A moment bootstrap for the extended Hubbard model of poly(vinylidene oxide)

An infinite chain of C2H2O units is modelled by one π orbital on each of the sites A, B (carbon); C (two-coordinate oxygen). Each cell's bonds, with the far end's cell offset in brackets, are of two types:
  α: A–B, with t = 2.6
  β: A–C, C–A(1), with t = 1.8
Coordination numbers are 3 for A, 1 for B, and 2 for C.

  H = Σ_bonds [−t T_ij + V q_i q_j] + Σ_sites [(U/2) q_i² + ε q_i],

with T_ij = Σ_σ (c†_iσ c_jσ + h.c.) and q_i = n_i − Z_i. Here V = 3 and U = 10; ε = 0, Z = 1 on A and B; ε = −2, Z = 2 on C. Energies are in eV. There are n = 4/3 electrons per site, or 4 per cell, and e is the ground-state energy per site. Which families of operators raise the lower bound on e most?

Bounds on e are rounded outwards (lower ones down, upper ones up). Gaps and percentages come from the rounded bounds.

For any operators O_a, the matrix ⟨O_a† O_b⟩ is positive semidefinite. The expectation values (moments) of a ground state averaged over the symmetries of H obey this. So the least energy of all symmetric moments that do, and that have the given density, is a lower bound, which a sum of squares certifies. Sites are named by position, so B1 is site B of cell 1. The equations of motion
  [c↑(A1), H] = −1.8 [c↑(C0) + c↑(C1)] + 10(n↓(A1) − ½) c↑(A1) − 2.6 c↑(B1) + 3 [q(C0) + q(B1) + q(C1)] c↑(A1),
  [c↑(B0), H] = −2.6 c↑(A0) + 10(n↓(B0) − ½) c↑(B0) + 3 q(A0) c↑(B0),
  [c↑(C0), H] = −1.8 [c↑(A0) + c↑(A1)] − 12 c↑(C0) + 10(n↓(C0) − ½) c↑(C0) + 3 [q(A0) + q(A1)] c↑(C0)
suggest which O to try.

Positive density matrices on single bonds, kept throughout, give e ≥ −1.484961. At that optimum the amplitudes g = ⟨c†_i↑ c_j↑⟩ around site A have Σg² = 0.384² + 2 × 0.201² ≈ 0.228, within Pauli's limit ⟨n↑⟩(1 − ⟨n↑⟩) = 0.533 × 0.467 ≈ 0.249. Operators are taken from windows: those of radius 0 to 4, counted in bonds, around the site B0 hold 1, 2, 4, 6 and 10 sites. Taking as O every c_i and c†_i in the largest window gives −1.355657. That optimum has Σg² = 0.376² + 2 × 0.154² ≈ 0.189. The site is empty, spin up, spin down or doubly occupied with probabilities 0.094, 0.379, 0.379 and 0.148, for which Cauchy–Schwarz allows 0.379(√0.094 + √0.148)² ≈ 0.181, so no state has these moments. Adding b_iσ = (2n_i,−σ − 1)c_iσ gives −1.235579. With windows of radius 0, 1, 2, 3 and 4 this bound is −1.484961, −1.484961, −1.374094, −1.253632 and −1.235579.

Upper bounds come from trial states. Uncorrelated sites, filled at random so as to minimize just the on-site terms, have energy 0. A Hartree–Fock state in a doubled cell (local spins up to 0.33, hardly any net spin) gives e ≤ −0.858737. Matrix-product states of bond dimension 16 and 40 give e ≤ −1.127715 and −1.127728. A gap is the distance from a lower bound to −1.127728, relative to the energy 1.127728 gained over the uncorrelated sites.

Each round now tries every remaining family and keeps the best. One-site operators fill the window of radius 4, and the others that of radius 3, which has 5 bonds. Here a pair i, j is a bond; a triple i, j, k is any three connected sites; l is two bonds from i; ñ_i = n_i − 1; S is the spin. Adjoints and all spin components are included. The 4-site ρ is the density matrix of the sites C0 A1 B1 C1. A ground state also has ⟨[H, O]⟩ = 0, which is tried for number-conserving O of low degree whose equation needs no new moments. Each entry is the rise of the rounded lower bound, in percent of the distance 0.107851 from −1.235579 to the upper bound, and 0 stands for anything under 0.05.
family | new moments at first | round 1 | round 2 | round 3 | round 4
{n_i, n_i², S_i, c†_i c_j} | 129 | 71.1 | 3.3 | 2.3 | 0.2
{c_i c_i, c_i c_j} | 41 | 22.7 | 0 | 0 | 0
ñ_i c_j | 83 | 73.8 | 4.0 | kept | kept
S_i c_j | 94 | 38.4 | 3.8 | 3.2 | 1.0
c†_i c_j c_j | 82 | 10.4 | 2.2 | 1.7 | 0.7
S_i S_j | 15 | 0 | 0 | 0 | 0
{c†_i b_j, b†_i b_j} | 133 | 9.8 | 0 | 0 | 0
c†_i c_j c_k | 330 | 15.8 | 3.5 | 5.3 | kept
c_i c_j c_k | 64 | 0 | 0 | 0 | 0.2
c†_i c_l | 30 | 0 | 0 | 0 | 0
S_i c_l | 107 | 7.4 | 1.6 | 2.0 | 0.6
4-site ρ | 491 | 88.3 | kept | kept | kept
⟨[H, O]⟩ = 0 | 0 | no equations | 0.1 | 2.1 | 0.3
Once ñ_i c_j is in, the gain from ⟨[H, O]⟩ = 0 grows from 0.1% to 2.1%. Most of what ñ_i c_j offered in round 1 is also supplied by 4-site ρ. Most of what {n_i, n_i², S_i, c†_i c_j} offered in round 1 is also supplied by 4-site ρ.

In the ladder each row adds to those above it. The last columns are some uncertified means at one optimum. Sums and limits use their unrounded values.
added | moments | largest matrix | seconds for this solve alone | lower bound | gap | q_i² on B | q_i² on C | T_ij on α | T_ij on β | q_i q_j on β | Σg² | its Cauchy–Schwarz limit
bonds only | 26 | 4 | <0.1 | −1.484961 | 32% | 0.278 | 0.180 | 1.534 | 0.803 | −0.164 | 0.228 | 0.189
c_i | 40 | 10 | <0.1 | −1.355657 | 20% | 0.245 | 0.148 | 1.505 | 0.618 | −0.148 | 0.189 | 0.181
b_i | 75 | 20 | 0.1 | −1.235579 | 9.6% | 0.235 | 0.125 | 1.541 | 0.500 | −0.115 | 0.180 | 0.191
4-site ρ | 566 | 36 | 5 | −1.140320 | 1.1% | 0.228 | 0.062 | 1.605 | 0.359 | −0.033 | 0.177 | 0.193
ñ_i c_j | 629 | 36 | 5 | −1.136020 | 0.74% | 0.225 | 0.061 | 1.605 | 0.351 | −0.031 | 0.176 | 0.191
c†_i c_j c_k | 942 | 60 | 8 | −1.130253 | 0.22% | 0.224 | 0.058 | 1.612 | 0.339 | −0.025 | 0.177 | 0.189
S_i c_j | 1073 | 70 | 9 | −1.129154 | 0.13% | 0.225 | 0.058 | 1.615 | 0.336 | −0.024 | 0.177 | 0.189
all the others at once | 1811 | 90 | 18 | −1.128416 | 0.061% | 0.225 | 0.057 | 1.616 | 0.333 | −0.024 | 0.177 | 0.189

From the bound −1.129154 after round 4, leaving out c†_i c_j c_k costs 0.003364; ñ_i c_j costs 0.003206; c_i costs 0.001869; b_i costs 0.001388; S_i c_j costs 0.001099; 4-site ρ costs 0.000752.

Result: −1.128416 ≤ e ≤ −1.127728 eV, a gap of 0.061%. The best mean-field energy found, −0.858737, is too high by 0.268991 to 0.269679.